Lowest subband of a pair of parallel wires with 100 meV barriers

In this cross-section the outer rectangles reach to infinity. The inner columns are 6, 3 and 6 nm wide, and the inner row is 6 nm high.

  1    2    3    4    5
  6   [7]   8   [9]  10
 11   12   13   14   15

Brackets mark the well material, with V = 0 and effective mass m = 0.06. Elsewhere V = 100 meV and m = 0.067. Bound the lowest level E of −∇·c∇ + V in the plane, where c = (38.1/m) meV·nm². Where is the coarse lower bound's slack?

Bounds are rounded outwards (lower ones down, upper ones up). Gaps come from the printed bounds.

In meV and nm, c = 635.0 in the well and 568.7 outside. Motion along any one column or row costs at least that line's one-dimensional lowest level ε.

line | well widths | ε ≥
column 1, 6, 11 | no well | 100
column 2, 7, 12 | 6 nm | 45.4
column 3, 8, 13 | no well | 100
column 4, 9, 14 | 6 nm | 45.4
column 5, 10, 15 | no well | 100
row 1, 2, 3, 4, 5 | no well | 100
row 6, 7, 8, 9, 10 | 6 nm and 6 nm | 36
row 11, 12, 13, 14, 15 | no well | 100

With ε as the potential along the other axis, and the smaller c throughout, the adiabatic bound is E ≥ 68.9 by columns and 70.7 by rows. Hard walls around a 6×6 nm rectangle give E ≤ 635.0×π²/18 ≤ 348.2, too high to show binding.

Hersch's method gives each shared border its own number p, and adds p∫ψ² over that border to the energy on one side and −p∫ψ² on the other, which changes nothing in total. Each rectangle then separates into intervals with these Robin coefficients at their ends (c∂ψ/∂n + pψ = 0), and E is at least the lowest rectangle's level. The table gives each interval's two coefficients and its ground state, with rounded constants and coordinates measured within the rectangle, and adds up the exact levels, each rounded down.

rectangle | x ends: ground state | y ends: ground state | level ≥
1 | (open, −90): exp(0.158x) | (−84, open): exp(−0.148y) | 100 − 14.3 − 12.5 = 73.2
2 | (90, 8): cos(0.151x − 0.81) | (−150, open): exp(−0.264y) | 100 + 12.8 − 39.6 = 73.2
3 | (−8, −8): cosh(0.0972x − 0.15) | (−110, open): exp(−0.193y) | 100 − 5.4 − 21.3 = 73.3
4 | (8, 90): cos(0.151x − 0.093) | (−150, open): exp(−0.264y) | 100 + 12.8 − 39.6 = 73.2
5 | (−90, open): exp(−0.158x) | (−84, open): exp(−0.148y) | 100 − 14.3 − 12.5 = 73.2
6 | (open, −170): exp(0.299x) | (84, 84): cos(0.207y − 0.62) | 100 − 50.9 + 24.3 = 73.4
7 | (170, 80): cos(0.228x − 0.86) | (150, 150): cos(0.251y − 0.75) | 33.0 + 40.1 = 73.1
8 | (−80, −80): cosh(0.317x − 0.48) | (110, 110): cos(0.232y − 0.70) | 100 − 57.4 + 30.5 = 73.1
9 | (80, 170): cos(0.228x − 0.50) | (150, 150): cos(0.251y − 0.75) | 33.0 + 40.1 = 73.1
10 | (−170, open): exp(−0.299x) | (84, 84): cos(0.207y − 0.62) | 100 − 50.9 + 24.3 = 73.4
11 | (open, −90): exp(0.158x) | (open, −84): exp(0.148y) | 100 − 14.3 − 12.5 = 73.2
12 | (90, 8): cos(0.151x − 0.81) | (open, −150): exp(0.264y) | 100 + 12.8 − 39.6 = 73.2
13 | (−8, −8): cosh(0.0972x − 0.15) | (open, −110): exp(0.193y) | 100 − 5.4 − 21.3 = 73.3
14 | (8, 90): cos(0.151x − 0.093) | (open, −150): exp(0.264y) | 100 + 12.8 − 39.6 = 73.2
15 | (−90, open): exp(−0.158x) | (open, −84): exp(0.148y) | 100 − 14.3 − 12.5 = 73.2

Hence E ≥ 73.1, set by rectangles 7, 8 and 9. Subdividing tightens this. Each row below uses the optimal p on its grid for the lower bound, and Rayleigh–Ritz with piecewise biquadratic functions for the upper one. Those end in exponential tails.

parts per inner side | per open side | numbers p | lower | upper | gap/upper | time
1 | 1 | 22 | 73.27 | 74.39 | 1.5% | 10 ms
2 | 2 | 104 | 73.53 | 73.80 | 0.37% | 20 ms
4 | 4 | 448 | 73.611 | 73.657 | 0.062% | 60 ms
8 | 8 | 1856 | 73.634 | 73.645 | 0.015% | 0.2 s
16 | 17 | 8068 | 73.6406 | 73.6431 | 0.0034% | 1.2 s

Against 73.6431, the adiabatic 70.7 is 4.0% too low, Hersch's 73.1 is 0.74% too low, and the hard-wall value is 4.73 times as high.

With undivided rectangles, the best p makes all 15 levels equal, and their Lagrange multipliers act as probabilities. On the best trial state the 15 inequalities have a total slack of 73.6431 − 73.27 ≈ 0.37. The shares, uncertified, are:

rectangle | multiplier | trial probability | slack
7, 9 (each) | 25.2% | 25.2% | 2.9%
8 | 10.1% | 10.4% | 1.9%
2, 4, 12, 14 (each) | 5.1% | 5.2% | 6.5%
6, 10 (each) | 3.5% | 3.7% | 5.5%
3, 13 (each) | 3.0% | 2.9% | 5.2%
1, 5, 11, 15 (each) | 1.5% | 1.3% | 11.3%
sum as rounded | 99.9% | 100.0% | 100.3%